Stark shift of germanol at 150 kV/cm

Treat germanol (SMILES [OH][GeH3]) as a rigid rotor with principal axes a, b and c, ignoring nuclear spin. Its calculated dipole (B3LYP/def2-SVPD) is 0.82 D along the a axis and 1.31 D along the b axis. With no angular momentum about the field, a state is a function of the field's direction n = (x, y, z) in the frame (a, b, c). In GHz, with its rounded rotational constants, a coupling of 0.5034 per D·kV/cm and L = −i n×∇ on the unit sphere,

H = 70.09 L_x² + 9.919 L_y² + 9.77 L_z² − 61.9x − 98.9y.

Bound its lowest eigenvalue E, and how well 150 kV/cm orients the dipole. All claims are about this model, not about experiment.

Bounds, including derived ones and any figure marked "at least", are rounded outwards (lower ones down, upper ones up), and the field term's minimum is rounded down. Gaps and percentages come from the printed bounds.

The field term alone gives E ≥ −116.674. To use the kinetic energy, take Barta's bound E ≥ min Hψ/ψ with ψ = exp(k·n). The linear part of this local energy is (19.689k_x − 61.9)x + (79.86k_y − 98.9)y, when k_z = 0, and the rest is −70.09(n×k)_x² − 9.919(n×k)_y² − 9.77(n×k)_z². Cancelling the linear part, with k ≈ (3.14, 1.24, 0), proves E ≥ −206, worse than before. The better choice k = (0.9, 0.7, 0) has

Hψ/ψ ≈ −44.18x − 43y − 4.79x² + 12.31xy − 7.91y² − 42.38z².

Add 42.4(x² + y² + z² − 1), which is zero, and complete the squares:

37.61(x + 0.1636y − 0.5873)² + 33.48(y − 0.5342)² + 0.02151z² − 64.93.

Done in exact fractions, this gives E ≥ −65.0.

From above, k = (1.3, 0.9, 0) has |⟨n⟩| = coth 2|k| − 1/(2|k|) = 0.687362, with |k| = 1.58114, and energy (0.687362/1.58114)(9.8445·1.3² + 39.93·0.9² − 61.9·1.3 − 98.9·0.9). Hence E ≤ −52.38.

For a convergent ladder, keep the spherical harmonics up to J, and within the rest replace the field term by its minimum, about −116.674. That lowers H and leaves only shell J + 1 coupled; higher shells lie above 9.77(J + 2)(J + 3) − 116.674. At J = 0 the coupled levels solve E = −61.9²/[3(−97.0 − E)] − 98.9²/[3(−36.8 − E)], the rest of shell 1 lies at −36.7, and the bound is the least of all these.

J | lower | Ritz (upper) | gap/|E| | time
0 | −115 | 0 | 216% | 5 ms
1 | −77 | −45 | 60% | 5 ms
2 | −53.8 | −52.5 | 2.4% | 5 ms
3 | −53.140 | −53.101 | 0.073% | 7 ms
4 | −53.12426 | −53.12347 | 0.0015% | 8 ms
5 | −53.124035 | −53.124024 | 2.1×10⁻⁵% | 9 ms
6 | −53.124033 | −53.124032 | 1.9×10⁻⁶% | 10 ms

So the exponentials miss E by 22% from below and 1.4% from above, and the ladder passes them at J = 2 and J = 2. Second-order perturbation theory, −(61.9²/19.689 + 98.9²/79.86)/3 = −105.7, is too low by at least 52. Harmonic libration about the field, with quanta 47.75 and 111.4, gives half their sum less 116.674, or −37.1, too high by at least 16. Taken alone, the dipole along a gives [−32.144, −32.143] and the dipole along b gives [−32.970, −32.969]; their sum is too low by at least 11.

E is concave in the field, and its slope against the relative field is −√(61.9² + 98.9²)⟨cos⟩, for the angle between dipole and field. At 148.5 and 151.5 kV/cm it is at least −52.3705 and −53.8798, against at most −53.124 midway. So (−52.3705 + 53.124)/0.01 ≤ √(61.9² + 98.9²)⟨cos⟩ ≤ (−53.124 + 53.8798)/0.01, and for germanol ⟨cos⟩ lies in [0.6458, 0.6478]. The last Ritz state has ⟨n⟩ = (0.558, 0.414, 0), uncertified, for a dipole along (0.531, 0.848, 0). The next eigenvalue of this H, 19.689 above E without a field, lies in [−5.173933, −5.173929] by the last row's matrices, which is 47.9500 to 47.9502 above it.

Gaps and ratios use the printed bounds unless stated. Intermediate decimals and uncertified values are each rounded from full precision. The comparisons with E use the table's best bounds, which are tighter than the worked exponentials'.